⁵¹V in the f7/2–p3/2–f5/2–p1/2 shell model with a contact force, spin 5/2

⁵¹V is modelled as three protons outside an inert ⁴⁸Ca core, in the finite basis of the orbits 0f7/2, 1p3/2, 0f5/2 and 1p1/2 at ε = 0, 3.5, 4.7 and 6 MeV. They interact only through the contact force −C b³ δ(r₁ − r₂), for oscillator orbitals of length b, with C = 50 MeV. Bound E, the lowest of the 28 levels with spin I = 5/2.

Bounds are rounded outwards (lower ones down, upper ones up). Gaps come from the printed numbers.

Some diagonal elements of the interaction V, in MeV:
f7/2–f7/2, J = 0, 2, 4, 6: −2.43, −0.58, −0.28, −0.14
f7/2–p3/2, J = 2…5: −0.70, 0, −0.22, 0
f7/2–f5/2, J = 1…6: 0, −0.14, 0, −0.32, 0, −0.85
p3/2–p3/2, J = 0, 2: −1.80, −0.36
p3/2–f5/2, J = 1…4: 0, −0.12, 0, −0.39
f5/2–f5/2, J = 0, 2, 4: −1.82, −0.42, −0.17
Between J = 0 pairs in f7/2, p3/2, f5/2, p1/2, V ≈ [−2.43, −0.97, −2.11, −0.68; −0.97, −1.80, −0.84, −1.27; −2.11, −0.84, −1.82, −0.59; −0.68, −1.27, −0.59, −0.90].

Average over all determinants of (f7/2)³. Pair counts times means of the unrounded V are 3·(−0.347) for f7/2–f7/2. With Σε = 0, this centroid, taken without regard to spin, is −1.04.

H is the sum over 3 pairs of V + (ε₁ + ε₂)/2, whose lowest eigenvalues are at least −3.590 (J = 0), −0.852 (J = 2), −0.386 (J = 4) and −0.213 (J = 6). So E ≥ 3·(−3.590) ≥ −10.77. By Sasaki's bound one pair state holds at most (3 − 1)/2 = one pair, so filling the multiplets gives E ≥ 1·(−3.590) + 2·(−0.852) ≥ −5.30.

Minimizing ⟨H⟩ over two-body density matrices that obey necessary conditions gives a lower bound. Coupled to good angular momentum, the matrix has 94 entries, with ⟨I²⟩ = 35/4 (which fixes the spin only on average). D, Q and G require ⟨O†O⟩ ≥ 0 for O = aa, a†a† and a†a, and T1 and T2 require ⟨O†O + OO†⟩ ≥ 0 for a†a†a† and a†a†a, in blocks labelled by the rank of O. Where a row's optimum clearly violates a block not yet imposed, one is named.
conditions | blocks, largest size | E ≥ | gap | violated eigenvalue | time
D | 7, 8 | −6.58 | 98% | G(3): −0.17 | 30 ms
DQ | 14, 8 | −6.58 | 98% | G(3): −0.17 | 40 ms
DG | 15, 13 | −4.27 | 54% | T2(3/2): −0.038 | 80 ms
DQG | 22, 13 | −4.27 | 54% | T2(3/2): −0.038 | 0.1 s
+T1 | 31, 28 | −4.27 | 54% | T2(3/2): −0.038 | 0.2 s
+T2 | 41, 89 | −4.08 | 50% | – | 2 s
From above, diagonalization (108 states, 20 ms) gives −1.45. So −4.08 ≤ E ≤ −1.45 MeV, with the lower bound from the +T2 row, whose own certificate isn't printed. Gaps to that upper bound are shares of 5.23 MeV, the depth of V's lowest eigenvalue.

In the trial state, the DQG certificate's squares make up its gap of 2.82 MeV (G 99%, D 1%). Of its 8 G blocks, these matter most. Listed, from unrounded values, are the lowest eigenvalue at the DQ optimum, the MeV lost if the block is dropped, its squares' value in the trial state, and the main transitions in its leading square.
block | eigenvalue | loss | value | transitions
(3) | −0.17 | 0.49 | 0.99 | 46% f5/2→f5/2, 37% f7/2→f7/2, 4% f5/2→f7/2
(1) | −0.05 | 0.24 | 0.18 | 45% f5/2→f7/2, 24% p1/2→p3/2, 11% p3/2→p1/2
(5) | −0.05 | 0.15 | 1.51 | 35% f5/2→f7/2, 34% f7/2→f7/2, 19% f5/2→f5/2
(2) | −0.04 | 0.016 | 0.09 | 36% p1/2→f5/2, 15% f5/2→f7/2, 14% p1/2→p3/2

The orbits' occupations (uncertified), and the number of pairs in the fullest J = 0 state:
optimum | f7/2 | p3/2 | f5/2 | p1/2 | pairs
DQ | 2.53 | 0.16 | 0.26 | 0.04 | 1.77
DQG | 2.79 | 0.06 | 0.13 | 0.01 | 1.24
+T1 | 2.79 | 0.06 | 0.13 | 0.01 | 1.24
+T2 | 2.82 | 0.06 | 0.12 | 0.01 | 1.16
diagonalization | 2.95 | 0.03 | 0.01 | 0.004 | <0.001

The lowest level of each of these spins, with the same H, has these two lower bounds and upper bound:
I | DQG | +T2 | E ≤
1/2 | −4.55 | −4.52 | 2.40
3/2 | −4.44 | −4.36 | −1.18
5/2 | −4.27 | −4.08 | −1.45
7/2 | −4.01 | −3.67 | −2.98
9/2 | −3.63 | −3.14 | −0.94
11/2 | −3.03 | −2.48 | −1.02
13/2 | −2.26 | −1.69 | 2.98
These figures can't order I = 1/2, 3/2, 5/2 or 9/2 against I = 7/2. Above the I = 7/2 level, I = 11/2 lies at 0.50 to 2.65 and I = 13/2 lies at 1.29 to 6.65 MeV.